Weighted clusters for the spin-1/2 ring-exchange model on the triangle-decorated Shastry–Sutherland lattice, J = (1, 1, 1, 1, 1), K = 1

Spins 1/2 sit on the infinite Shastry–Sutherland lattice with an extra site joined to both ends of every bond. Its 2D cell has 14 sites (A1 to A4, B1 to B8, C1, C2), and A2(0,1) is A2 shifted by (0,1) cells. Each cell's 30 bonds form five symmetry classes:
class 1, J₁ = 1: A1–A2, A1–A2(0,1), A1–A3, A1–A3(−1,0), A2–A4, A2–A4(−1,0), A3–A4, A3–A4(0,1) (original bonds, making a connected net)
class 2, J₂ = 1: A1–B2, A1–B3, A2–B1, A2–B5, A3–B7, A3–B8, A4–B4(1,0), A4–B6 (making three-site paths)
class 3, J₃ = 1: A1–B5, A1–B8, A2–B3(0,−1), A2–B4, A3–B2(1,0), A3–B6(0,1), A4–B1, A4–B7 (making three-site paths)
class 4, J₄ = 1: A1–A4(−1,1), A2–A3 (original bonds, making dimers)
class 5, J₅ = 1: A1–C2, A2–C1, A3–C1, A4–C2(1,−1) (making three-site paths)
H = Σ J Sᵢ·Sⱼ + K Σ R counts each bond once, with K = 1 and ħ = 1. Each cell has a term R on the rings A1–A2–A4(−1,0)–A3(−1,0) and A1–A2(0,1)–A4(0,1)–A3. It is the cyclic permutation of the four spins plus its inverse. Bound the ground-state energy per site, e.

Bounds are rounded outwards (lower ones down, upper ones up). Unless stated otherwise, gaps and percentages come from the printed numbers.

Let c₁, c₂, c₃, c₄, c₅ be the means of ⟨S·S⟩ over each class and r that of ⟨R⟩ over the rings. Then e = (4/7)c₁ + (4/7)c₂ + (4/7)c₃ + (1/7)c₄ + (2/7)c₅ + (1/7)r. One bond has S·S = −3/4, 1/4 at total spin 0, 1, with levels −0.75, 0.25. R lies between −2 and 2. Term by term, e ≥ −(15/7) × 0.75 − (1/7) × 2 > −1.8929.

Any state bounds e from above. These repeat a unit along the given cell vectors, perhaps with commuting or disjoint gates on top, so that interval arithmetic can evaluate them on the infinite lattice.
optimized unit | repeated by | e ≤
28 unentangled spins | (1,1) (1,−1) | −0.3240
one 14-site cluster | (1,0) (0,1) | −0.3881
one 14-site cluster joined by one 4-site gate | (1,0) (0,1) | −0.4147

For Anderson's cluster bound, spread one cell's total couplings, 8 for c₁, 8 for c₂, 8 for c₃, 2 for c₄, 4 for c₅ and 2 for r, over the matching terms in a cluster, to make an operator W. Averaged over its symmetry copies, ⟨W⟩ = 14e in the ground state, so e ≥ λ/14 for its lowest eigenvalue λ. The weights can be tuned, and other terms added with weights that cancel over equivalent places, since neither changes that average. These are four of 34 clusters tried with tuned weights, each the best trade-off of bound and simplicity in its size range, except IV, picked as a weaker contrast:
I, B1 with its two neighbours and seven further sites: B1, A2, A4, A3, C1, B7, B6, A3(0,−1), A1(0,−1), A1
II, a class-2 bond with its nine neighbours and one further site: A1, B2, A3(−1,0), A4(−1,1), C2, A2(0,1), B3, B5, A2, A3, B8, A4(−1,0)
III, A1 with its ten neighbours and two further sites: A1, C2, A4(−1,1), A2(0,1), A3(−1,0), B2, B3, A2, A3, B5, B8, A4(−1,0), A4(0,1)
IV, a triangle with ten of its 20 neighbours: A1, A2, A3, C1, A4(−1,1), B5, B8, A2(0,1), A3(−1,0), A4(−1,0), A4(0,1), B4, B6(0,1)

The table has certified lower bounds on e, with the number of free weights in brackets. The gap is from a row's best bound to the best trial state's energy, relative to 0.4504, that state's depth below the infinite-temperature energy 1/28.
cluster | sites | bonds by class | equal weights | tuned weights | added pair terms | gap | seconds
I | 10 | 7+3+3+1+2 | −0.8257 | −0.6698 (11) | −0.6576 (19) | 54% | 0.4
II | 12 | 8+4+4+2+2 | −0.8652 | −0.6119 (15) | −0.5897 (38) | 39% | 2
III | 13 | 10+4+4+2+2 | −0.8186 | −0.5737 (8) | −0.5719 (14) | 35% | 3
IV | 13 | 10+4+4+2+2 | −0.7781 | −0.6536 (7) | −0.6490 (13) | 52% | 2
On III, tuned weights close 61% of the gap from −0.8186 and added pair terms 0.45%. The 12 sites of II beat the 13 of IV by 0.0593.

Number the sites of III from 1 to 13. Each row's terms share its weight evenly.
for | terms | equal weight | mean in a ground state of that W | tuned weight
c₁ | 1–4, 1–5 | 1.6 | 0.088 | 5.16
c₁ | 1–8, 1–9 | 1.6 | 0.071 | 5.08
c₁ | 3–4, 3–5 | 1.6 | −0.047 | 0.43
c₁ | 4–13, 5–12 | 1.6 | −0.425 | −1.34
c₁ | 8–12, 9–13 | 1.6 | −0.448 | −1.33
c₂ | 1–6, 1–7 | 4 | −0.318 | 5.74
c₂ | 8–10, 9–11 | 4 | −0.424 | 2.26
c₃ | 1–10, 1–11 | 4 | −0.312 | 5.76
c₃ | 4–7, 5–6 | 4 | −0.435 | 2.24
c₄ | 1–3 | 1 | 0.036 | 1.7
c₄ | 8–9 | 1 | −0.012 | 0.3
c₅ | 1–2 | 2 | −0.038 | 3.14
c₅ | 2–3 | 2 | −0.741 | 0.86
r | 1–4–13–9, 1–8–12–5 | 2 | −1.377 | 2
Equal weights let c₁ be −0.448 on 8–12 but 0.088 on the equivalent 1–4. Tuning gives these two terms the weights −0.67 and 2.6, and both means become −0.126 in a mixture of the tuned W's lowest states. For total Sᶻ = 1/2, 3/2, 5/2, 7/2, 9/2, W's lowest levels are −8.0335, −8.0303, −8.0303, −8.0303, −7.9854, and no other sector goes below the least of them. With these rounded weights, interval Cholesky factorization proves W ≥ −8.0336, so e ≥ −0.5739. The table's −0.5737 comes from a separate certificate, with the weights tuned to seven decimals.

That optimum still tells apart operators that the lattice makes equivalent. Added terms equalize the sets (a), (b) and (c) in turn, each the best of up to four tried, using three of the six further free weights.
set | added terms | mean just before its turn | weight
(a) | S·S on 1–12, 1–13 | −0.013 | 0.25
(a) | S·S on 4–9, 5–8 | −0.064 | −0.25
(b) | S·S on 6–8, 7–9 | 0.011 | −0.35
(b) | S·S on 10–12, 11–13 | 0.045 | 0.35
(c) | S·S on 3–6, 3–7 | 0.080 | 0.22
(c) | S·S on 8–11, 9–10 | 0.031 | −0.22
The 14 earlier weights are now 5.29, 4.79, 0.5, −1.28, −1.3, 5.8, 2.2, 5.55, 2.45, 1.92, 0.08, 3.14, 0.86, 2. With this rounding, W ≥ −8.0150, so e ≥ −0.5725, a gain of 0.0014. With unrounded weights, the three steps bring 37%, 31% and 31% of the gain (99% in all, owing to rounding). The table's −0.5719 comes from a separate certificate, with all 14 free weights tuned to seven decimals.

The best lower bound is the table's entry for III with added pair terms, whose certificate isn't printed. So −0.5719 ≤ e ≤ −0.4147, which is 0.0907 to 0.2479 below the unentangled state's −0.3240.
uncertified mean | optimum of cluster III | best trial state | difference × coefficient in e
c₁ | −0.1377 | −0.0583 | 0.0454
c₂ | −0.2161 | −0.2317 | −0.0089
c₃ | −0.2140 | −0.1895 | 0.0140
c₄ | −0.0218 | −0.1919 | −0.0243
c₅ | −0.2386 | −0.0950 | 0.0410
r | −1.2323 | −0.6033 | 0.0899
The last column adds up to 0.1571, which differs from cluster III's gap of 0.1572 owing to rounding.

Retuning cluster III, without added terms, at other values of K gives these bounds, beside some of its uncertified means:
K | e ≥ | r
0.25 | −0.4540 | −0.98
0.5 | −0.4908 | −1.08
0.75 | −0.5310 | −1.16
1.25 | −0.6182 | −1.27
1.5 | −0.6643 | −1.31
2 | −0.7599 | −1.36
Used as a trial state at another K, the original ground state has energy e + ((1/7)r)(K − 1), which can't be below that row's bound. Since e ≤ −0.4147, K = 0.25 gives r ≤ (−0.4540 + 0.4147)/(−3/28) ≤ 0.367.